A moment bootstrap for the Hubbard model on the square lattice with diagonal bonds at n = 1

Spin-½ electrons move on an infinite two-dimensional lattice. The bond vectors, in the lattice basis, are of two types:
  α (sides): (1,0), (0,1), with t = 1
  β (diagonals): (1,1), (1,−1), with t = 0.5
Each site has eight bonds.

  H = −Σ_bonds t T_ij + Σ_sites U d_i,

with T_ij = Σ_σ (c†_iσ c_jσ + h.c.), n_i = n_i↑ + n_i↓ and d_i = n_i↑ n_i↓. Here U = 4. There is n = 1 electron per site, and e is the ground-state energy per site. Which families of operators raise the lower bound on e most?

Bounds on e are rounded outwards (lower ones down, upper ones up). Gaps and percentages come from the rounded bounds.

For any operators O_a, the matrix ⟨O_a† O_b⟩ is positive semidefinite. The expectation values (moments) of a ground state averaged over the symmetries of H obey this. So the least energy of all symmetric moments that do, and that have the given density, is a lower bound, which a sum of squares certifies. Sites are named by position, so 10 is the site at (1,0). The equation of motion
  [c↑(11), H] = −0.5 [c↑(00) + c↑(02) + c↑(20) + c↑(22)] − [c↑(01) + c↑(10) + c↑(12) + c↑(21)] + 4 n↓(11) c↑(11)
suggests which O to try.

Positive density matrices on single bonds, kept throughout, give e ≥ −5.0828. At that optimum the amplitudes g = ⟨c†_i↑ c_j↑⟩ around a site have Σg² = 8 × 0.4932² ≈ 1.946, above Pauli's limit ⟨n↑⟩(1 − ⟨n↑⟩) = 0.500 × 0.500 ≈ 0.250. Operators are taken from windows: those of radius 0 and 1, counted in bonds, around the sites 00 01 02 10 11 hold 5 and 19 sites. Taking as O every c_i and c†_i in the largest window gives −1.7256. That optimum has Σg² = 4 × 0.2050² + 4 × 0.0434² ≈ 0.176. The site is empty, spin up, spin down or doubly occupied with probabilities 0.022, 0.478, 0.478 and 0.022, for which Cauchy–Schwarz allows 0.478(√0.022 + √0.022)² ≈ 0.042, so no state has these moments. Adding b_iσ = (2n_i,−σ − 1)c_iσ gives −1.1553.

Upper bounds come from trial states. Uncorrelated sites, filled at random so as to minimize just the on-site terms, have energy 0. A Hartree–Fock state in a doubled cell (local spins up to 0.35, hardly any net spin) gives e ≤ −0.7969. Separate strips holding 3/4 of the bonds, in matrix-product states of bond dimension 120, give e ≤ −0.7562. A gap is the distance from a lower bound to −0.7969, relative to the energy 0.7969 gained over the uncorrelated sites.

Each round now tries every remaining family and keeps the best. One-site operators fill the window of radius 1, and the others that of radius 0, which has 8 bonds. Here a pair i, j is a bond; a triple i, j, k is any three connected sites; l is two bonds from i; ñ_i = n_i − 1; S is the spin. Adjoints and all spin components are included. The 4-site ρ is the density matrix of the sites 00 01 10 11. A ground state also has ⟨[H, O]⟩ = 0, which is tried for number-conserving O of low degree whose equation needs no new moments. Trials above a size limit were skipped. Each entry is the rise of the rounded lower bound, in percent of the distance 0.3584 from −1.1553 to the upper bound, and 0 stands for anything under 0.05.
family | new moments at first | round 1 | round 2 | round 3 | round 4 | round 5 | round 6
{n_i, n_i², S_i, c†_i c_j} | 132 | 0 | 0 | 0 | 0.1 | 0.2 | not tried
{c_i c_i, c_i c_j} | 53 | 0 | 0 | 0 | 0.1 | 0 | not tried
ñ_i c_j | 103 | 3.3 | 1.2 | 0.6 | 0.7 | not tried | not tried
S_i c_j | 119 | 15.3 | kept | kept | kept | kept | kept
c†_i c_j c_j | 108 | 0.6 | 0.5 | 0.4 | 0.8 | kept | kept
S_i S_j | 20 | 0 | 0 | 0 | 0 | 0 | not tried
{c†_i b_j, b†_i b_j} | 217 | 0 | 0 | 0 | 0 | not tried | not tried
S_i b_j | 119 | 5.6 | 4.5 | kept | kept | kept | kept
ñ_i b_j | 103 | 2.5 | 0.5 | 0.1 | not tried | not tried | not tried
c†_i c_j c_k | 814 | 0.4 | 1.3 | 1.0 | kept | kept | kept
c_i c_j c_k | 194 | 0 | 0 | 0 | 0 | 0 | 0
ñ_i c_l | 68 | 0 | 0 | 0 | 0 | not tried | not tried
4-site ρ | 157 | 0 | 0.1 | 0.3 | 0.3 | 0.3 | kept
⟨[H, O]⟩ = 0 | 0 | no equations | no equations | no equations | 0.1 | 0.1 | 0.2
Once S_i c_j is in, the gain from c†_i c_j c_k grows from 0.4% to 1.3%. Most of what ñ_i b_j offered in round 1 is also supplied by S_i c_j.

In the ladder each row adds to those above it. The last columns are some uncertified means at one optimum. Sums and limits use their unrounded values.
added | moments | largest matrix | seconds for this solve alone | lower bound | gap | d_i | T_ij on α | T_ij on β | S_i·S_j on α | S_i·S_j on β | Σg² | its Cauchy–Schwarz limit
bonds only | 18 | 4 | <0.1 | −5.0828 | 538% | 0.209 | 1.973 | 1.973 | −0.437 | −0.437 | 1.946 | 0.243
c_i | 29 | 19 | <0.1 | −1.7256 | 117% | 0.022 | 0.820 | 0.174 | −0.717 | −0.316 | 0.176 | 0.042
b_i | 51 | 38 | <0.1 | −1.1553 | 45% | 0.105 | 0.677 | 0.221 | −0.398 | −0.223 | 0.127 | 0.166
S_i c_j | 170 | 54 | 0.1 | −1.1006 | 38% | 0.125 | 0.714 | 0.174 | −0.139 | 0.011 | 0.135 | 0.188
S_i b_j | 337 | 70 | 0.4 | −1.0846 | 36% | 0.131 | 0.715 | 0.179 | −0.140 | 0.018 | 0.136 | 0.194
c†_i c_j c_k | 1392 | 124 | 6 | −1.0810 | 36% | 0.132 | 0.715 | 0.178 | −0.135 | 0.015 | 0.136 | 0.194
c†_i c_j c_j | 1505 | 140 | 9 | −1.0783 | 35% | 0.132 | 0.714 | 0.178 | −0.132 | 0.015 | 0.135 | 0.194
4-site ρ | 1590 | 140 | 6 | −1.0772 | 35% | 0.132 | 0.714 | 0.178 | −0.131 | 0.014 | 0.135 | 0.194
⟨[H, O]⟩ = 0 | 1590 | 140 | 8 | −1.0765 | 35% | 0.133 | 0.716 | 0.177 | −0.131 | 0.015 | 0.136 | 0.195
A spin with eight neighbours has Σ_j S_i·S_j ≥ −2.5. In the row 'b_i', a site holds a spin with probability 0.790, which allows −1.975, yet the sum is −2.484. The later rows respect this to 0.01.

From the bound −1.0765 after round 6, leaving out c_i costs 0.2180; b_i costs 0.1408; S_i c_j costs 0.0369; S_i b_j costs 0.0123; c†_i c_j c_k costs 0.0052; c†_i c_j c_j costs 0.0032; 4-site ρ costs 0.0013; ⟨[H, O]⟩ = 0 costs 0.0007.

The gap 0.2796 of the best bound splits among the terms of H by the difference of their uncertified means:
term | coefficient per site | mean in the bound | in the best trial state | part of the gap
d_i | 4 | 0.1332 | 0.1306 | −0.010
T_ij on α bonds | −2 | 0.7164 | 0.6598 | 0.113
T_ij on β bonds | −1 | 0.1766 | 0.0000 | 0.177

Result: −1.0765 ≤ e ≤ −0.7969, a gap of 35%.